Error bounds on the electric field gradient at N1 in 1,3,5-triazine

1,3,5-Triazine, C₃H₃N₃, is the planar ring N–CH–N–CH–N–CH, numbered 1 to 6 in that order. The ring atoms lie on a circle in the yz plane, with z pointing from its centre to N1 and numbers increasing from +z towards +y, and outside bonds are radial. Its bonds, and their symmetric copies, are N1–C2 = 1.33 and C–H = 1.09 Å. Ĥ is the Coulomb Hamiltonian of 6 π electrons (36 more are frozen) in 6 orbitals: π₁² π₂² π₃² of Hartree–Fock (RHF) in cc-pVDZ, and the 3 virtual π combinations closest to the STO-3G space. Its rounded integrals define a finite-basis problem, not the continuum one. Energies are in mEh, with totals counted from E(RHF) = −278.705 Eh. The Fock levels are π₁ −603, π₂ −428, π₃ −428, π₄ 182, π₅ 182 and π₆ 414. Percentages are uncertified weights of vectors in excitations i → a of the RHF determinant (only the largest are listed).

ψ is the lowest of 95 ¹A₁ states (in C₂v), and A is the electric field gradient at N1, Σq(3x² − r²)/r⁵ over all other charges q, about that nucleus (in a.u.). Operators are projected on these states. Atomic orbitals are the valence STO-3G functions, projected on the active orbitals and Löwdin-orthogonalized. Enclose ⟨A⟩ in ψ from the means E, a and standard deviations σ, Δ of Ĥ, A in trial states φ: Ritz vectors in the Hartree–Fock determinant's Krylov spaces. A sharp floor under the second level may be used. Bounds are rounded outwards. Widths are taken from the printed bounds; other table entries, intermediate steps and diagnostics use unrounded values.

As an exception, ratios quoted in the text come from the printed numbers. Bounds on sin θ and the margin after ± are rounded up, and the worst-case cos θ down.

The one-electron matrix of A has the rounded eigenvalues −2.609, 0.006, 0.009, 0.01, 0.015, 0.024, and the nuclei and frozen electrons add 2.855. Filling the unrounded ones from either end with 3 pairs gives A₋ = −2.34 ≤ A ≤ A₊ = 2.96. Shell by shell, RHF gives 2.8554 (nuclei and frozen electrons) − 2×0.2927 (π₁) + 2×0.0125 (π₂) − 2×0.7554 (π₃) ≈ 0.784. The determinant's Δ² = 2×0.828² (π₃ → π₅) + 2×0.707² (π₃ → π₆) + 2×0.525² (π₁ → π₅) + 2×0.446² (π₁ → π₆) ≈ 1.82², and its σ² = 245² is 18% π₂ π₃ → π₄ π₅, 14% π₁ π₂ → π₄ π₆ and 14% π₁ π₃ → π₅ π₆. The second ¹A₁ level (26% π₁ → π₅), rounded down, is β = 316. A verified Cholesky factorization of Ĥ − β plus a rank-one term proves that only ψ lies below it (this step needs the whole matrix, and is not timed below).

Write ψ = φ cos θ + χ sin θ, with χ ⊥ φ. Any admixture of levels above β adds to the spread of φ's energy, so (Temple, Eckart) tan θ ≤ σ/(β − E), which for Krylov 2 is 104.3/(316 + 62.0): at worst, sin θ = 0.267 and cos θ = 0.9636. If B ⪰ 0 has mean b in φ, Cauchy–Schwarz gives ⟨B⟩ ≥ ⟨ψ|B|φ⟩²/b ≥ (b cos θ − Δ sin θ)²/b for a positive bracket (Weinhold). Here a = 0.768 and Δ = 1.620. For B = A + 2.34 the bracket is 3.108×0.9636 − 1.620×0.267 = 2.562, so ⟨A⟩ ≥ −2.34 + 2.562²/3.108 ≈ −0.23. For B = 2.96 − A the bracket is 2.192×0.9636 − 1.620×0.267 = 1.680, so ⟨A⟩ ≤ 2.96 − 1.680²/2.192 ≈ 1.7. Without Δ, the bound a ± (A₊ − A₋) sin θ = 0.768 ± 1.42 is 1.5 times as wide.

The same steps for each trial state, with the milliseconds taken to find it, give:
φ | dimension | ms | E | σ | a | Δ | sin θ ≤ | lower | upper
RHF | 1 | <0.1 | 0.0 | 245 | 0.784 | 1.82 | 0.613 | −1.76 | 2.80
Krylov 2 | 2 | 0.2 | −62.0 | 104 | 0.768 | 1.62 | 0.267 | −0.23 | 1.67
Krylov 4 | 4 | 0.5 | −73.9 | 27.3 | 0.813 | 1.54 | 0.0699 | 0.58 | 1.04
Krylov 6 | 6 | 0.6 | −74.6 | 6.77 | 0.842 | 1.54 | 0.0174 | 0.78 | 0.90
Krylov 8 | 8 | 0.7 | −74.7 | 0.996 | 0.853 | 1.54 | 0.00255 | 0.845 | 0.861
Krylov 12 | 12 | 0.9 | −74.7 | 0.0127 | 0.85326 | 1.54 | 3.26×10⁻⁵ | 0.85315 | 0.85336

The RHF value, 0.784317, is first excluded by Krylov 8, and Krylov 12 proves that correlation in this space raises ⟨A⟩ by 0.06883 to 0.06905 a.u. ⟨A⟩ is positive, as Krylov 4 is the first to prove. The width at Krylov 12 is 0.30% of 0.0689, the distance from RHF's 0.7843 to the uncertified true 0.8532.

Diagonalization (uncertified) gives E₀ = −74.65 and ⟨A⟩ = 0.853249, and locates the slack. For some of the trial states, the table compares the bound on sin θ that an exact E₀ would allow with the true value, and then shows what the error χ is made of and how much it changes ⟨A⟩:
φ | E − E₀ | Eckart's √((E − E₀)/(β − E₀)) | true sin θ | χ | cosine of χ and (A − a)φ | linear term, sin 2θ ⟨χ, Aφ⟩ | ⟨A⟩ − a
Krylov 2 | 13 | 0.18 | 0.14 | 64% doubles | 0.21 | 0.095 | 0.086
Krylov 4 | 0.71 | 0.043 | 0.033 | 71% singles | 0.39 | 0.040 | 0.040
Krylov 6 | 0.051 | 0.012 | 0.0094 | 74% singles | 0.40 | 0.011 | 0.011
Krylov 8 | 0.00072 | 0.0014 | 0.00082 | 54% doubles | 0.11 | 0.00027 | 0.00027

At Krylov 4, the bound on sin θ is 2.1 times the truth: it allows for an error only 391 above E₀, while the root-mean-square excitation is 821.

With Krylov 12's sin θ ≤ 3.26×10⁻⁵, other observables are bounded too:
observable | range | RHF | a | Δ | lower | upper
N3–C4 π bond order, ½(u†v + v†u) summed over spin, for their atomic p_x orbitals u and v, averaged over its C₂v images | [−0.71, 0.71] | 0.6574 | 0.621624 | 0.235 | 0.621608 | 0.621640
spatial extent, Σr² over the 6 active electrons, about the centre of nuclear charge (in a₀²) | [51.27, 56.07] | 54.233 | 54.25339 | 0.772 | 54.25333 | 54.25345